Temple's inequality for a quartic single well

(a) A particle on the line has H = −d²/dx² + V with V = 2x⁴ − x³/2 − x/4 (ħ²/2m = 1). E₀ is its lowest energy. Enclose E₀ from the mean and variance of H in simple states, with a proved bound on the next level.
(b) As in (a), with V = 4x⁴ − x³/2 − x/4.
(c) As in (a), with V = 9x⁴ − x³/2 − x/4.

Bounds are rounded outwards (lower ones down, upper ones up), ρ is rounded down, and energy variances are rounded up. Gaps and percentages come from the rounded numbers as printed.

(a) Let E₁ be the next level. The harmonic potential V₀ = 25x²/9 − 25x/54 has levels eₙ = (5/3)(2n + 1) − 25/1296. Since
  V − V₀ + 7/6 = 2x⁴ − x³/2 − 25x²/9 + 23x/108 + 7/6 = 2(x² − x/8 − 3/4)² + (55/288)(x − 14/33)² + 13/1782 ≥ 0
min–max gives E₁ ≥ 6455/1296 − 7/6 = 4943/1296.

If E₁ ≥ ρ, then (H − E₀)(H − ρ) ≥ 0, so a state of mean energy η < ρ and variance σ² gives Temple's bounds η − σ²/(ρ − η) ≤ E₀ ≤ η. Take ρ = 15/4.

For ψ = φ = e^(−x²), (H − 1)ψ = (2x⁴ − x³/2 − 4x² − x/4 + 1)φ. Averaging over the normalized φ², x is Gaussian with mean 0 and variance 1/4, so ⟨x⟩ = 0, ⟨x²⟩ = 1/4, ⟨x³⟩ = 0, ⟨x⁴⟩ = 3/16, ⟨x⁵⟩ = 0, ⟨x⁶⟩ = 15/64, ⟨x⁷⟩ = 0 and ⟨x⁸⟩ = 105/256. Then
  (ψ, (H − 1)ψ) = ⟨2x⁴ − x³/2 − 4x² − x/4 + 1⟩ = 3/8 − 1 + 1 = 3/8
  ‖(H − 1)ψ‖² = ⟨4x⁸ − 2x⁷ − 63x⁶/4 + 3x⁵ + 81x⁴/4 + x³ − 127x²/16 − x/2 + 1⟩ = 105/64 − 945/256 + 243/64 − 127/64 + 1 = 195/256
so η = 1 + 3/8 = 11/8 and σ² = 195/256 − (3/8)² = 159/256. Thus E₀ ≥ 11/8 − (159/256)/(15/4 − 11/8) = 677/608 > 1.113.

So 1.113 ≤ E₀ ≤ 1.375, a gap of 19% of the zero-point energy (1.38). Numerically (uncertified) E₀ ≈ 1.3013. On the same scale the lower bound misses it by 14%, and the upper by 5.3%. Weinstein's η − σ, which is first order in σ, gives only E₀ ≥ 0.586 for this state.

(b) The harmonic potential V₀ = 25x²/4 − 5x/8 has levels eₙ = (5/2)(2n + 1) − 1/64. Since
  V − V₀ + 13/5 = 4x⁴ − x³/2 − 25x²/4 + 3x/8 + 13/5 = 4(x² − x/16 − 4/5)² + (43/320)(x − 4/43)² + 167/4300 ≥ 0
min–max gives E₁ ≥ 479/64 − 13/5 = 1563/320.

Take ρ = 24/5.

For ψ = φ = e^(−5x²/4), (H − 2)ψ = (4x⁴ − x³/2 − 25x²/4 − x/4 + 1/2)φ. Averaging over the normalized φ², x is Gaussian with mean 0 and variance 1/5, so ⟨x⟩ = 0, ⟨x²⟩ = 1/5, ⟨x³⟩ = 0, ⟨x⁴⟩ = 3/25, ⟨x⁵⟩ = 0, ⟨x⁶⟩ = 3/25, ⟨x⁷⟩ = 0 and ⟨x⁸⟩ = 21/125. Then
  (ψ, (H − 2)ψ) = ⟨4x⁴ − x³/2 − 25x²/4 − x/4 + 1/2⟩ = 12/25 − 5/4 + 1/2 = −27/100
  ‖(H − 2)ψ‖² = ⟨16x⁸ − 4x⁷ − 199x⁶/4 + 17x⁵/4 + 693x⁴/16 + 21x³/8 − 99x²/16 − x/4 + 1/4⟩ = 336/125 − 597/100 + 2079/400 − 99/80 + 1/4 = 116/125
so η = 2 − 27/100 = 173/100 and σ² = 116/125 − (27/100)² < 0.856. Thus E₀ ≥ 173/100 − 0.856/(24/5 − 173/100) = 44551/30700 > 1.451.

So 1.451 ≤ E₀ ≤ 1.730, a gap of 16% of the zero-point energy (1.72). Numerically (uncertified) E₀ ≈ 1.6667. On the same scale the lower bound misses it by 13%, and the upper by 3.7%. Weinstein's η − σ, which is first order in σ, gives only E₀ ≥ 0.804 for this state.

(c) The harmonic potential V₀ = 9x² − 3x/5 has levels eₙ = 3(2n + 1) − 1/100. Since
  V − V₀ + 5/2 = 9x⁴ − x³/2 − 9x² + 7x/20 + 5/2 = (x + 7/10)²[9(x − 131/180)² + 949/7200] + (1/32)(x − 357/250)² + 2243/62500 ≥ 0
min–max gives E₁ ≥ 899/100 − 5/2 = 649/100.

Take ρ = 32/5.

For ψ = φ = e^(−3x²/2), (H − 2)ψ = (9x⁴ − x³/2 − 9x² − x/4 + 1)φ. Averaging over the normalized φ², x is Gaussian with mean 0 and variance 1/6, so ⟨x⟩ = 0, ⟨x²⟩ = 1/6, ⟨x³⟩ = 0, ⟨x⁴⟩ = 1/12, ⟨x⁵⟩ = 0, ⟨x⁶⟩ = 5/72, ⟨x⁷⟩ = 0 and ⟨x⁸⟩ = 35/432. Then
  (ψ, (H − 2)ψ) = ⟨9x⁴ − x³/2 − 9x² − x/4 + 1⟩ = 3/4 − 3/2 + 1 = 1/4
  ‖(H − 2)ψ‖² = ⟨81x⁸ − 9x⁷ − 647x⁶/4 + 9x⁵/2 + 397x⁴/4 + 7x³/2 − 287x²/16 − x/2 + 1⟩ = 105/16 − 3235/288 + 397/48 − 287/96 + 1 = 29/18
so η = 2 + 1/4 = 9/4 and σ² = 29/18 − (1/4)² = 223/144. Thus E₀ ≥ 9/4 − (223/144)/(32/5 − 9/4) = 1402/747 > 1.87.

So 1.87 ≤ E₀ ≤ 2.25, a gap of 17% of the zero-point energy (2.24). Numerically (uncertified) E₀ ≈ 2.198. On the same scale the lower bound misses it by 15%, and the upper by 2.3%. Weinstein's η − σ, which is first order in σ, gives only E₀ ≥ 1.00 for this state.